Order of two Bloch levels at X in a tetragonal lattice with space group P4₂22

A particle in the infinite continuum has H = −∇² + V, with

V = 0.1 C₁ − 0.2 C₂ − 0.3 C₃
C₁ = cos x + cos y
C₂ = cos x cos z − cos y cos z
C₃ = sin x sin y sin z

The coordinates are the phases bᵢ·r of the cell's reciprocal basis, so ∇² = ∂x² + ∂y² + 0.25∂z², with energies in units of ħ²b₁²/2m. Reciprocal vectors G = (h, j, l) have integer entries, and |G|² = h² + j² + 0.25l².

At Bloch vector k = (1/2, 0, 0), sector A is even under (x, y, z) → (−x, −y, z) and (−x, y, −z). Sector B is odd under (−x, −y, z) and (−x, y, −z). Bound their lowest levels, E_A and E_B, and Δ = E_B − E_A.

Bounds are rounded outwards (lower ones down, upper ones up), and each term in a sum's upper bound is rounded up. Percentages, and bounds on Δ for this V, come from the printed numbers.

Term by term V ≥ −(0.1×2 + 0.2×2 + 0.3×1) = −0.9, and subdividing the cell proves V ≥ v = −0.401.

Sector A has symmetrized waves of kinetic energy 0.25, 0.5, 1.25, …, of which eight are needed.

function | kinetic energy t | mean square
f₁ = cos(x/2) | 0.25 | 1/2
f₂ = cos(x/2) cos z | 0.5 | 1/4
f₃ = cos(x/2) cos y | 1.25 | 1/4
f₄ = cos(x/2) cos y cos z | 1.5 | 1/8
f₅ = sin(x/2) sin y sin z | 1.5 | 1/8
f₆ = cos(3x/2) | 2.25 | 1/2
f₇ = cos(3x/2) cos z | 2.5 | 1/4
f₈ = sin(3x/2) sin y sin z | 3.5 | 1/8

C₁f₁ = (1/2) f₁ + f₃ + (1/2) f₆
C₂f₁ = (1/2) f₂ − f₄ + (1/2) f₇
C₃f₁ = (1/2) f₅ + (1/2) f₈
Vf₁ = 0.05 f₁ − 0.1 f₂ + 0.1 f₃ + 0.2 f₄ − 0.15 f₅ + 0.05 f₆ − 0.1 f₇ − 0.15 f₈

So f₁ has energy θ = 0.25 + 0.05 = 0.3, and squared couplings (after normalization) w₂ = 0.1²/2 = 0.005, w₃ = 0.1²/2 = 0.005, w₄ = 0.2²/4 = 0.01, w₅ = 0.15²/4 = 0.005625, w₆ = 0.05² = 0.0025, w₇ = 0.1²/2 = 0.005 and w₈ = 0.15²/4 = 0.005625. W = V − v is nonnegative with mean 0.451 in f₁, so Cauchy–Schwarz gives W ≥ |Wf₁⟩⟨Wf₁|/⟨f₁, Wf₁⟩ (Aronszajn). This rank-one term lifts the lowest level of −∇² + v from −0.151 to at least E, for any E between that and the next level, 0.099, at which Σ w/(t + v − E) ≤ 0.451²/(E + 0.151) − 0.451. At E = 0.08 the left side is 0.005/0.019 + 0.005/0.769 + 0.015625/1.019 + 0.0025/1.769 + 0.005/2.019 + 0.005625/3.019 ≤ 0.264 + 0.007 + 0.016 + 0.002 + 0.003 + 0.002 = 0.294 and the right is at least 0.429, so E_A ≥ 0.08. V averages 0.05 in f₂, so f₁ + u f₂ has energy (0.3 − 0.1 u + 0.275 u²)/(1 + 0.5 u²), and u = 0.37 gives E_A ≤ 0.29.

Sector B starts at t = 0.25, 0.5, 1.25, …, of which eight are needed.

function | t | mean square
g₁ = sin(x/2) | 0.25 | 1/2
g₂ = sin(x/2) cos z | 0.5 | 1/4
g₃ = sin(x/2) cos y | 1.25 | 1/4
g₄ = cos(x/2) sin y sin z | 1.5 | 1/8
g₅ = sin(x/2) cos y cos z | 1.5 | 1/8
g₆ = sin(3x/2) | 2.25 | 1/2
g₇ = sin(3x/2) cos z | 2.5 | 1/4
g₈ = cos(3x/2) sin y sin z | 3.5 | 1/8

C₁g₁ = −(1/2) g₁ + g₃ + (1/2) g₆
C₂g₁ = −(1/2) g₂ − g₅ + (1/2) g₇
C₃g₁ = (1/2) g₄ − (1/2) g₈
Vg₁ = −0.05 g₁ + 0.1 g₂ + 0.1 g₃ − 0.15 g₄ + 0.2 g₅ + 0.05 g₆ − 0.1 g₇ + 0.15 g₈

Here θ = 0.25 − 0.05 = 0.2, and w₂ = 0.1²/2 = 0.005, w₃ = 0.1²/2 = 0.005, w₄ = 0.15²/4 = 0.005625, w₅ = 0.2²/4 = 0.01, w₆ = 0.05² = 0.0025, w₇ = 0.1²/2 = 0.005 and w₈ = 0.15²/4 = 0.005625. Now W has mean 0.351, and E = 0.07 lies between −0.151 and 0.099. The sum is 0.005/0.029 + 0.005/0.779 + 0.015625/1.029 + 0.0025/1.779 + 0.005/2.029 + 0.005625/3.029 ≤ 0.173 + 0.007 + 0.016 + 0.002 + 0.003 + 0.002 = 0.203, against 0.351²/0.221 − 0.351 ≥ 0.206, so E_B ≥ 0.07. V averages −0.05 in g₂, so g₁ + u g₂ has energy (0.2 + 0.1 u + 0.225 u²)/(1 + 0.5 u²), and u = −0.37 gives E_B ≤ 0.19.

So far −0.22 ≤ Δ ≤ 0.11, which leaves the order open. Now let P project on a sector's n functions of least kinetic energy, listed above or not. Ritz's upper bound ignores the rest. Schur's lower bound keeps the couplings to them, but lowers V to −0.401 among them. Aronszajn's lowers W = V + 0.401 ≥ 0 to WP(PWP)⁻¹PW, and also bounds the second level, which Temple's inequality needs.

sector | n | Ritz (upper) | Schur | Aronszajn | Temple | (upper − best lower)/splitting | time
A | 1 | 0.30 | 0.07 | 0.08 | no bound | 249% | 4 ms
A | 4 | 0.273 | 0.244 | 0.246 | 0.158 | 31% | 4 ms
A | 9 | 0.2556 | 0.2521 | 0.2521 | 0.2260 | 4.0% | 4 ms
A | 21 | 0.252720 | 0.252623 | 0.252625 | 0.251247 | 0.11% | 6 ms
A | 49 | 0.25263208 | 0.25263113 | 0.25263114 | 0.25260533 | 0.0011% | 10 ms
B | 1 | 0.20 | 0.05 | 0.07 | −2.84 | 147% | 4 ms
B | 4 | 0.180 | 0.159 | 0.160 | 0.067 | 23% | 4 ms
B | 9 | 0.1688 | 0.1633 | 0.1634 | 0.1210 | 6.1% | 5 ms
B | 21 | 0.164174 | 0.164134 | 0.164134 | 0.163451 | 0.045% | 6 ms
B | 49 | 0.1641391 | 0.1641374 | 0.1641374 | 0.1640911 | 0.0019% | 10 ms

Hence −0.08849468 ≤ Δ ≤ −0.08849204, and B is lower. Among all the levels at this k (uncertified), E_A is band 2 and E_B is band 1.

First-order perturbation theory gives Δ = −0.1. Second order gives 0.3 − 0.005/0.25 − 0.005/1 − 0.015625/1.25 − 0.0025/2 − 0.005/2.25 − 0.005625/3.25 ≈ 0.2573 for A, which is provably too high, by about 5.3% of |Δ|. For B it gives 0.2 − 0.005/0.25 − 0.005/1 − 0.015625/1.25 − 0.0025/2 − 0.005/2.25 − 0.005625/3.25 ≈ 0.1573, which is provably too low, by about 7.7% of |Δ|.

With λV in place of V, second order predicts Δ ≈ −0.1 λ.

λ | predicted | certified Δ
−1 | 0.100 | [0.0884, 0.0885]
0.25 | −0.0250 | [−0.0248, −0.0247]
0.5 | −0.0500 | [−0.0484, −0.0483]
1 | −0.100 | [−0.0885, −0.0884]
2 | −0.200 | [−0.134, −0.133]
4 | −0.400 | [−0.140, −0.139]